Handy–Bessis bounds for the potential 2/r³ + r⁶ (three dimensions, ℓ = 1)

A particle in three dimensions has H = ½p² + V(r), with V = 2/r³ + r⁶ and ħ = m = 1. Its angular momentum is ℓ = 1. Bound the lowest level of this sector, E₀.

Bounds, including derived ones, are rounded outwards (lower ones down, upper ones up). Widths and widening factors come from the printed numbers, and keep two significant digits.

The reduced radial function u obeys −0.5u″ + Uu = Eu, with U = 2r⁻³ + r⁻² + r⁶, and vanishes at the origin faster than any power. The lowest state has no node, so μₜ = ∫rᵗu dr are the moments of a positive measure. For a test function h, (H − E)h = R with
  R = −0.5h″ + (r⁶ + r⁻² + 2r⁻³ − E)h.
At E = E₀, ∫Ru dr = 0. Taking h = rᵗ for any integer t gives
  μₜ₊₆ − Eμₜ − 0.5(t + 1)(t − 2)μₜ₋₂ + 2μₜ₋₃ = 0
With μ₀ = 1, in terms of E, μ₁, μ₋₁, μ₋₂, μ₋₃, μ₄ and μ₋₄,
  μ₆ = E − μ₋₂ − 2μ₋₃
  μ₅ = Eμ₋₁ − 2μ₋₄
  μ₇ = Eμ₁ − μ₋₁ − 2μ₋₂
  μ₋₅ = 0.5Eμ₋₂ − 0.5μ₄ + μ₋₄

Their Hankel matrix must be positive, also when weighted by r. Where that fails, some h has R > 0, which the integral above forbids at E₀. The table has the best bounds found as more moments are used, each with an exactly checked h. Diagonalization guides the search for E. The interval's width is relative to the first excitation energy in this sector, E₁ − E₀ ≈ 9.80.

moments | matrix size | E₀ | width | seconds
r⁻⁶ to r⁴ | 6 | ≥ 0.7 | — | 0.02
r⁻⁷ to r⁵ | 7 | ≥ 3.8 | — | 0.02
r⁻⁸ to r⁶ | 8 | ≥ 4.5 | — | 0.03
r⁻⁹ to r⁷ | 9 | [4.5, 130.1] | 13 | 0.07
r⁻¹¹ to r⁹ | 11 | [7.5, 19.1] | 1.2 | 0.06
r⁻¹³ to r¹¹ | 13 | [7.6, 8.68] | 0.11 | 0.09
r⁻¹⁵ to r¹³ | 15 | [8.34, 8.64] | 0.031 | 0.1
r⁻¹⁷ to r¹⁵ | 17 | [8.346, 8.405] | 0.0060 | 0.2
r⁻²¹ to r¹⁹ | 21 | [8.3917, 8.3944] | 2.8×10⁻⁴ | 0.5

With moments from r⁻¹³ to r¹¹: leaving out the matrix weighted by r widens the interval to [6.2, 353.7], by a factor of 320.

Let E* be the lowest level for ℓ = 2. With test functions h,
  R = −0.5h″ + (r⁶ + 3r⁻² + 2r⁻³ − E)h
  μₜ₊₆ − Eμₜ − 0.5(t + 2)(t − 3)μₜ₋₂ + 2μₜ₋₃ = 0
  μ₆ = E − 3μ₋₂ − 2μ₋₃
  μ₅ = Eμ₋₁ − 2μ₋₃ − 2μ₋₄
  μ₇ = Eμ₁ − 3μ₋₁ − 2μ₋₂
Moments from r⁻²¹ to r¹⁹ put E* in [10.4199, 10.4234], and E* − E₀ in [2.0255, 2.0317].